Contact forces on a line: energy bounds for ABCD with masses 2 : 3 : 4 : 1

Particles on a continuous line, at zero total momentum, have H = Σpᵢ²/2mᵢ − Σgᵢⱼ δ(xᵢ − xⱼ), with ħ = 1, masses m_A = 2, m_B = 3, m_C = 4 and m_D = 1, and couplings g_AB = 4, g_AC = 1, g_AD = 0, g_BC = 2, g_BD = −1 and g_CD = 2. Bound the bottom E of the spectrum of ABCD, and test its stability.

Bounds given as decimals are rounded outwards (lower ones down, upper ones up), and decimal values of ε down. Percentages come from the printed numbers.

Pairs. If the kinetic energy is shared out as Σaᵢⱼpᵢⱼ², with pᵢⱼ conjugate to xᵢ − xⱼ, each attractive pair contributes at least −g²/4a. With μ the reduced mass, the naive a = 1/(6μ) drops the pairs' overall motion, and Hall and Post's a = (mᵢ + mⱼ)/(2μΣm) does not. Their optimized version also mixes spectators' momenta into each pᵢⱼ (particles are numbered alphabetically). Percentages are gaps to the best upper bound, relative to its size.
The attractive pairs AB, AC, BC and CD get a = (5/36, 1/8, 7/72, 5/24) and E ≥ −144/5 − 2 − 72/7 − 24/5 = −1606/35 (171%), or a = (5/24, 9/40, 49/240, 5/16) and E ≥ −96/5 − 10/9 − 240/49 − 16/5 ≥ −28.41 (68%). With p₁₂ = (p₁ − p₂)/2 − (43/298)p₃ − (19/149)p₄, p₁₃ = (p₁ − p₃)/2 + (29/442)p₂ − (40/221)p₄, p₂₃ = (p₂ − p₃)/2 + (18/89)p₁ − (21/178)p₄ and p₃₄ = (p₃ − p₄)/2 + (1285/2852)p₁ + (645/1426)p₂, the shares can be a = (0.37657, 0.11584, 0.20563, 0.58294), rounded down, and E ≥ −19.36 (14%).

Orderings. Cut space into the orderings of the particles, and split each contact's g into shares y and y′ for the two orderings that meet there. In one ordering, give the particles numbers u that step up by y from left to right. Completing the squares |∂ᵢΨ + 2mᵢuᵢΨ|², with Σmu shifted to 0, absorbs those shares and leaves the energy ε = −2[Σmu² − (Σmu)²/Σm], so E ≥ min ε. One choice is y = g/2. Another is Barta's, 2mᵢuᵢ = −∂ᵢ ln ψ for ψ = exp(−Σκᵢⱼ|xᵢ − xⱼ|) with κ = μg, and then ε is ψ's local energy. Mirror images are counted together.
Here κ = 24/5 (AB), 4/3 (AC), 0 (AD), 24/7 (BC), −3/4 (BD) and 8/5 (CD).
ordering | ε for y = g/2 | 2mu from ψ | its ε
ABCD | −156/5 | −92/15, 297/140, 332/105, 17/20 | −11.77
ABDC | −69/4 | −92/15, 297/140, −47/20, 668/105 | −719/40
ACBD | −25/4 | −92/15, −388/105, 1257/140, 17/20 | −24.91
ACDB | −81/20 | −92/15, −388/105, 47/20, 1047/140 | −23.20
ADBC | −69/20 | −92/15, −17/20, 87/140, 668/105 | −14.89
ADCB | −12 | −92/15, −17/20, −52/105, 1047/140 | −19.12
BACD | −117/4 | −1047/140, 52/15, 332/105, 17/20 | −13.94
BADC | −156/5 | −1047/140, 52/15, −47/20, 668/105 | −20.15
BCAD | −141/20 | −1047/140, 52/105, 92/15, 17/20 | −19.12
BDAC | −21/20 | −1047/140, −47/20, 52/15, 668/105 | −20.15
CABD | −489/20 | −668/105, −52/15, 1257/140, 17/20 | −21.87
CBAD | −156/5 | −668/105, −87/140, 92/15, 17/20 | −14.89
Halving is limited by ABCD, where u = (0, 2, 3, 4) and E ≥ −2[64 − 22²/10] = −156/5 (84%). Barta's choice is limited by ACBD, and gives E ≥ −24.91 (47%).

Best shares. Maximizing min ε, with y + y′ ≥ g at each contact, is a convex problem, whose solution is rounded here. The last column compares its multipliers with the orderings' probabilities in the best one-term trial state, each rounded so that they add up to 1.
ordering | y | ε | probability
ABCD | 1.9, 0.5, 0.17 | −17.09 | 0.164 / 0.203
ABDC | 1.96, −1.54, 1.83 | −17.09 | 0.044 / 0.035
ACBD | 1.08, 1.5, −0.83 | −17.26 | 0.134 / 0.112
ACDB | 1, 1.52, −0.17 | −17.01 | 0.016 / 0.016
ADBC | 1.22, 0.54, 0.75 | −17.25 | 0.021 / 0.025
ADCB | 0.88, 0.48, 1.25 | −17.18 | 0.020 / 0.020
BACD | 2.1, −0.17, 0.26 | −17.22 | 0.139 / 0.166
BADC | 2.04, −1.93, 1.74 | −17.19 | 0.039 / 0.029
BCAD | 1.42, 1.17, −0.88 | −17.22 | 0.127 / 0.118
BDAC | −0.05, 1.93, 0 | −17.20 | 0.015 / 0.016
CABD | −0.08, 2.1, −0.95 | −17.09 | 0.132 / 0.114
CBAD | 0.58, 1.9, −1.22 | −17.13 | 0.149 / 0.146
So E ≥ −17.26, and with six decimals in y, E ≥ −17.16 (1.2%, 0.1 s).

Upper bounds. The state exp(−Σ c × gap between neighbours) is continuous if each rate c depends only on the two groups that the gap separates, and an ordering then has weight Π1/c, as does its mirror image.
Barta's ψ has c = 92/15 (A|BCD), 1047/140 (B|ACD), 668/105 (C|ABD), 17/20 (D|ABC), 337/84 (AB|CD), 344/35 (AC|BD) and 419/60 (AD|BC), and the weighted mean of its unrounded ε gives E ≤ −16.53. Rates (6.4, 7.8, 6.3, 1.1, 5.1, 9.2, 7.2) give −16.83, and a sum of six such terms gives −16.96 (2.4 s).

Result. The same method bounds the fragments, whose energies are the break-up thresholds. For the whole cluster, −17.16 ≤ E ≤ −16.96. The thresholds obey E(ABC) ≥ −16.42, E(CD) + E(AB) ≥ −11.20, E(ABD) ≥ −9.61 and E(BCD) ≥ −4.29, and the rest are no lower than the last, so ABCD is stable by at least 0.54.